Energy bounds for the spin-½ XX chain with nickel-mean bonds

An infinite chain has spins Sₙ of length ½ (ħ = 1). A bond of type A adds 0.5 (SˣₙSˣₙ₊₁ + SʸₙSʸₙ₊₁) to H, and one of type B adds SˣₙSˣₙ₊₁ + SʸₙSʸₙ₊₁. The letters are those of the infinite word that A → ABBB, B → A generates. Bound the ground-state energy per site, e.

Bounds are rounded outwards (lower ones down, upper ones up). Gaps come from the printed bounds.

The word begins ABBBAAAABBBABBBABBBABBBA. The letter counts transform by [[1, 1], [3, 0]], with leading eigenvalue (1 + √13)/2, so A and B have frequencies (−1 + √13)/6 and (7 − √13)/6. Counting longer words in the substituted ones gives theirs likewise. Share each term equally among the windows of three spins that hold it. H is the sum of the windows' operators, so e is at least the mean of their lowest levels.

bonds | frequency | operator | lowest level
AA | (−5 + 2√13)/9 | 0.25 (Sˣ₁Sˣ₂ + Sʸ₁Sʸ₂) + 0.25 (Sˣ₂Sˣ₃ + Sʸ₂Sʸ₃) | −√2/8 ≈ −0.17678
AB | (7 − √13)/18 | 0.25 (Sˣ₁Sˣ₂ + Sʸ₁Sʸ₂) + 0.5 (Sˣ₂Sˣ₃ + Sʸ₂Sʸ₃) | −√5/8 ≈ −0.27951
BA | (7 − √13)/18 | 0.5 (Sˣ₁Sˣ₂ + Sʸ₁Sʸ₂) + 0.25 (Sˣ₂Sˣ₃ + Sʸ₂Sʸ₃) | −√5/8 ≈ −0.27951
BB | (7 − √13)/9 | 0.5 (Sˣ₁Sˣ₂ + Sʸ₁Sʸ₂) + 0.5 (Sˣ₂Sˣ₃ + Sʸ₂Sʸ₃) | −√2/4 ≈ −0.35355

So e ≥ −0.2822.

On four spins equal shares give −0.2940. Shares may depend on the word, if they still add up along the chain. These optimized and rounded ones do better:

bonds | frequency | operator | lowest level
AAA | (−10 + 4√13)/27 | 0.1 (Sˣ₁Sˣ₂ + Sʸ₁Sʸ₂) + 0.3 (Sˣ₂Sˣ₃ + Sʸ₂Sʸ₃) + 0.1 (Sˣ₃Sˣ₄ + Sʸ₃Sʸ₄) | −√13/20 ≈ −0.18028
AAB | (−5 + 2√13)/27 | 0.1 (Sˣ₁Sˣ₂ + Sʸ₁Sʸ₂) + 0.4 (Sˣ₂Sˣ₃ + Sʸ₂Sʸ₃) + 0.3 (Sˣ₃Sˣ₄ + Sʸ₃Sʸ₄) | −√2/5 ≈ −0.28284
ABB | (7 − √13)/18 | 0.4 (Sˣ₂Sˣ₃ + Sʸ₂Sʸ₃) + 0.3 (Sˣ₃Sˣ₄ + Sʸ₃Sʸ₄) | −0.25
BAA | (−5 + 2√13)/27 | 0.3 (Sˣ₁Sˣ₂ + Sʸ₁Sʸ₂) + 0.4 (Sˣ₂Sˣ₃ + Sʸ₂Sʸ₃) + 0.1 (Sˣ₃Sˣ₄ + Sʸ₃Sʸ₄) | −√2/5 ≈ −0.28284
BAB | (31 − 7√13)/54 | 0.3 (Sˣ₁Sˣ₂ + Sʸ₁Sʸ₂) + 0.5 (Sˣ₂Sˣ₃ + Sʸ₂Sʸ₃) + 0.3 (Sˣ₃Sˣ₄ + Sʸ₃Sʸ₄) | −√61/20 ≈ −0.39051
BBA | (7 − √13)/18 | 0.3 (Sˣ₁Sˣ₂ + Sʸ₁Sʸ₂) + 0.4 (Sˣ₂Sˣ₃ + Sʸ₂Sʸ₃) | −0.25
BBB | (7 − √13)/18 | 0.3 (Sˣ₁Sˣ₂ + Sʸ₁Sʸ₂) + 0.4 (Sˣ₂Sˣ₃ + Sʸ₂Sʸ₃) + 0.3 (Sˣ₃Sˣ₄ + Sʸ₃Sʸ₄) | −√13/10 ≈ −0.36056

So e ≥ −0.2798.

On five spins equal shares give −0.2723. These optimized and rounded ones do better:

bonds | frequency | operator | lowest level
AAAA | (−5 + 2√13)/27 | 0.1 (Sˣ₁Sˣ₂ + Sʸ₁Sʸ₂) + 0.15 (Sˣ₂Sˣ₃ + Sʸ₂Sʸ₃) + 0.15 (Sˣ₃Sˣ₄ + Sʸ₃Sʸ₄) + 0.1 (Sˣ₄Sˣ₅ + Sʸ₄Sʸ₅) | −(2 + √22)/40 ≈ −0.1673
AAAB | (−5 + 2√13)/27 | 0.1 (Sˣ₁Sˣ₂ + Sʸ₁Sʸ₂) + 0.2 (Sˣ₂Sˣ₃ + Sʸ₂Sʸ₃) + 0.1 (Sˣ₃Sˣ₄ + Sʸ₃Sʸ₄) + 0.05 (Sˣ₄Sˣ₅ + Sʸ₄Sʸ₅) | −√37/40 ≈ −0.1521
AABB | (−5 + 2√13)/27 | 0.05 (Sˣ₁Sˣ₂ + Sʸ₁Sʸ₂) + 0.1 (Sˣ₂Sˣ₃ + Sʸ₂Sʸ₃) + 0.1 (Sˣ₃Sˣ₄ + Sʸ₃Sʸ₄) + 0.05 (Sˣ₄Sˣ₅ + Sʸ₄Sʸ₅) | −0.1
ABBB | (7 − √13)/18 | 0.2 (Sˣ₁Sˣ₂ + Sʸ₁Sʸ₂) + 0.6 (Sˣ₂Sˣ₃ + Sʸ₂Sʸ₃) + 0.45 (Sˣ₃Sˣ₄ + Sʸ₃Sʸ₄) + 0.25 (Sˣ₄Sˣ₅ + Sʸ₄Sʸ₅) | −0.5072
BAAA | (−5 + 2√13)/27 | 0.05 (Sˣ₁Sˣ₂ + Sʸ₁Sʸ₂) + 0.1 (Sˣ₂Sˣ₃ + Sʸ₂Sʸ₃) + 0.2 (Sˣ₃Sˣ₄ + Sʸ₃Sʸ₄) + 0.1 (Sˣ₄Sˣ₅ + Sʸ₄Sʸ₅) | −√37/40 ≈ −0.1521
BABB | (31 − 7√13)/54 | 0.05 (Sˣ₁Sˣ₂ + Sʸ₁Sʸ₂) + 0.05 (Sˣ₂Sˣ₃ + Sʸ₂Sʸ₃) + 0.1 (Sˣ₃Sˣ₄ + Sʸ₃Sʸ₄) + 0.05 (Sˣ₄Sˣ₅ + Sʸ₄Sʸ₅) | −(1 + √6)/40 ≈ −0.0862
BBAA | (−5 + 2√13)/27 | 0.05 (Sˣ₁Sˣ₂ + Sʸ₁Sʸ₂) + 0.1 (Sˣ₂Sˣ₃ + Sʸ₂Sʸ₃) + 0.1 (Sˣ₃Sˣ₄ + Sʸ₃Sʸ₄) + 0.05 (Sˣ₄Sˣ₅ + Sʸ₄Sʸ₅) | −0.1
BBAB | (31 − 7√13)/54 | 0.05 (Sˣ₁Sˣ₂ + Sʸ₁Sʸ₂) + 0.1 (Sˣ₂Sˣ₃ + Sʸ₂Sʸ₃) + 0.05 (Sˣ₃Sˣ₄ + Sʸ₃Sʸ₄) + 0.05 (Sˣ₄Sˣ₅ + Sʸ₄Sʸ₅) | −(1 + √6)/40 ≈ −0.0862
BBBA | (7 − √13)/18 | 0.25 (Sˣ₁Sˣ₂ + Sʸ₁Sʸ₂) + 0.45 (Sˣ₂Sˣ₃ + Sʸ₂Sʸ₃) + 0.6 (Sˣ₃Sˣ₄ + Sʸ₃Sʸ₄) + 0.2 (Sˣ₄Sˣ₅ + Sʸ₄Sʸ₅) | −0.5072

So e ≥ −0.2647.

From above, cut the chain into blocks in symmetrized ground states, so that cut bonds average to zero. For example, open blocks have ground energies −0.250 for A, −0.500 for B, −0.559 for AAA, −0.791 for AAB, −0.901 for ABB, −1.031 for BAB and −1.118 for BBB. Optimized cuts give e ≤ −0.209 for blocks of up to 2 spins, −0.239 for 4, −0.242 for 6, −0.247 for 8, −0.248 for 10, −0.249 for 12 and −0.250 for 14. With up to six, the main blocks are BBB (28% of the spins), BBBAA (21%) and AABBB (19%). After 8 substitutions A and B become blocks of 1159 and 508 spins that tile the chain with the frequencies of A and B. On them, matrix-product states of bond dimension 16 have energies of at most −294.68 and −129.90, so the mean energy over the mean length gives e ≤ −0.2547.

In the optimized lower bounds below, each window may pass to the next any operator on their common spins, which can beat the shares printed above. A gap is the distance to −0.2547, as a fraction of |e| ≈ 0.2547.

spins | words | equal shares | gap | optimized | gap | time
3 | 4 | −0.2822 | 11% | −0.2822 | 11% | 0.1 s
4 | 7 | −0.2940 | 15% | −0.279 | 9.5% | 0.3 s
5 | 9 | −0.2723 | 6.9% | −0.2641 | 3.7% | 0.6 s
6 | 10 | −0.277 | 8.8% | −0.2630 | 3.3% | 2 s

Hence −0.2630 ≤ e ≤ −0.2547. The lower bound comes from the optimized windows of six spins in this table, by a separate certificate that is not printed.